Glauber dynamics of the Ising model with mixed couplings in a field on the breathing kagome lattice

Every site of the breathing kagome lattice (each site has 2 up-triangle bonds and 2 down-triangle bonds) has a spin + or −. A configuration's weight has a factor 3 per up-triangle bond with equal spins, 3/4 per down-triangle bond with equal spins and 5 per +. At rate 1 each site is redrawn given the rest. Bound the generator's least nonzero decay rate Δ, for all large periodic systems whose sides are multiples of 6 cells.

All bounds and ranges are rounded outwards (lower limits down, upper ones up). The percentage width comes from the printed bounds.

Dobrushin's bound. A one-site difference between two coupled copies heals at rate 1. It spreads to a neighbour no faster than its influence, the total variation by which it changes that neighbour's law. So Δ ≥ 1 − Σ influence. Throughout, outside neighbours are treated as independent, even if shared or adjacent, which only adds cases. A site's law, as one neighbour (the partner) changes, with one row for each value of its odds:
other neighbours | odds +:− without the partner | P(+) if the partner is +, − | influence (decimals rounded up)
up-triangle bond:
up-triangle +, down-triangle ++ | 135:16 | 405/421, 45/61 | 0.2243
up-triangle +, down-triangle +− | 15:1 | 45/46, 5/6 | 10/69
up-triangle +, down-triangle −− | 80:3 | 80/81, 80/89 | 640/7209
up-triangle −, down-triangle ++ | 15:16 | 45/61, 5/21 | 640/1281
up-triangle −, down-triangle +− | 5:3 | 5/6, 5/14 | 10/21
up-triangle −, down-triangle −− | 80:27 | 80/89, 80/161 | 0.4020
down-triangle bond:
up-triangle ++, down-triangle + | 135:4 | 405/421, 45/46 | 315/19366
up-triangle ++, down-triangle − | 60:1 | 45/46, 80/81 | 35/3726
up-triangle +−, down-triangle + | 15:4 | 45/61, 5/6 | 35/366
up-triangle +−, down-triangle − | 20:3 | 5/6, 80/89 | 35/534
up-triangle −−, down-triangle + | 5:12 | 5/21, 5/14 | 5/42
up-triangle −−, down-triangle − | 20:27 | 5/14, 80/161 | 45/322
With the largest influences rounded up, 1 − (2·0.4997 + 2·45/322) is about −0.28, so it fails.

Pairs. Minus the generator is a sum H of projectors hₓ = 1 − (conditional average over site x), which commute unless adjacent, so H² ≥ H + Σ{h,h′} over bonds. Also {h,h′} ≥ −c(h + h′), with c the two sites' maximal correlation given the rest. The largest distinct values:
bond | their odds without each other | joint weights | c²
up-triangle | 15:16, 15:16 | [[225,80], [80,256]] | 51200²/(305·336·305·336) = 0.24961
down-triangle | 20:27, 20:27 | [[400,720], [720,729]] | 226800²/(1120·1449·1120·1449) = 2025/103684
So the largest c on each bond equals the largest influence, and this gains nothing on Dobrushin.

The coefficient of h may depend on the other sites, which h leaves alone. An exact check shows {h,h′} + ah + a′h′ ≥ 0 with these a, listed by the site's odds without its partner, for partner +, −:
down-triangle bond: 135:4 → 0.016, 0.051; 60:1 → 0.01, 0.03; 15:4 → 0.072, 0.204; 20:3 → 0.054, 0.163; 20:27 → 0.065, 0.203; 5:12 → 0.05, 0.145
up-triangle bond: 135:16 → 0.428, 0.1; 15:1 → 0.414, 0.026; 80:3 → 0.414, −0.026; 15:16 → 0.644, 0.394; 80:27 → 0.589, 0.241; 5:3 → 0.604, 0.339
Over its bonds, a site's a add up, for example, to 2·0.016 + 2·0.428 = 0.888 amid up-triangle ++, down-triangle ++; 0.051 + 0.01 + 2·0.414 = 0.889 amid up-triangle ++, down-triangle +−; 2·0.072 + 0.1 + 0.644 = 0.888 amid up-triangle +−, down-triangle ++; 0.204 + 0.054 + 0.026 + 0.604 = 0.888 amid up-triangle +−, down-triangle +−; 2·0.05 + 2·0.394 = 0.888 amid up-triangle −−, down-triangle ++; 0.065 + 0.145 + 2·0.339 = 0.888 amid up-triangle −−, down-triangle +−; 2·0.203 + 2·0.241 = 0.888 amid up-triangle −−, down-triangle −−. The largest possible sum is 0.889, so Δ ≥ 0.111.

Clusters. A semidefinite program shares the products in H² among the bonds and the connected sets of k sites, so that each set's Σb{h,h′} + Σah is ≥ 0 for every boundary. Then Δ ≥ 1 − Σa, summed over the sets that contain a site.
k | shapes | boundary cases | Δ ≥ (each a constant) | Δ ≥ (each a depends on the neighbours) | unknowns in the latter | seconds
2 | 2 | 42 | fails (≈ −0.28) | 0.114 | 24 | 0.04
3 | 3 | 206 | 0.202 | 0.300 | 87 | 0.4
4 | 4 | 786 | 0.242 | 0.306 | 168 | 9.5
Without the positive products of non-neighbours, k = 4 gives 0.300.

Upper bound. Δ ≤ ⟨H²⟩/⟨H⟩ for any test function. Take Σεₓuₓ, with u = 1, −1 on +, − and ε having phases in multiples of π/3 whose differences have mean cosine 1 on up-triangle bonds and −1/2 on down-triangle bonds (averaging over the pattern's symmetric images gives every such bond that mean). With dₓ = hₓuₓ, the ratio is 1 + 2Σ_bonds Re(ε*ε′)⟨dd′⟩/Σ_sites |ε|²⟨d²⟩. Each average lies between its extremes over all boundary conditions of a surrounding patch:
patch | ⟨d²⟩ | ⟨dd′⟩ up-triangle | ⟨dd′⟩ down-triangle | Δ ≤
7 sites (0.01 s) | 0.093 to 0.224 | −0.0678 to −0.0157 | 0.00162 to 0.00583 | 0.853
10 sites (0.01 s) | 0.11 to 0.222 | −0.0669 to −0.0203 | 0.00172 to 0.00578 | 0.810
14 sites (0.03 s) | 0.174 to 0.22 | −0.0663 to −0.0336 | 0.0025 to 0.00568 | 0.684
20 sites (0.6 s) | 0.189 to 0.219 | −0.0654 to −0.0538 | 0.00394 to 0.00556 | 0.491
Per cell, the last is 1 + (−6·0.0538 − 3·0.00394)/(3·0.219). So 0.306 ≤ Δ ≤ 0.491, a width of 38% of the upper bound.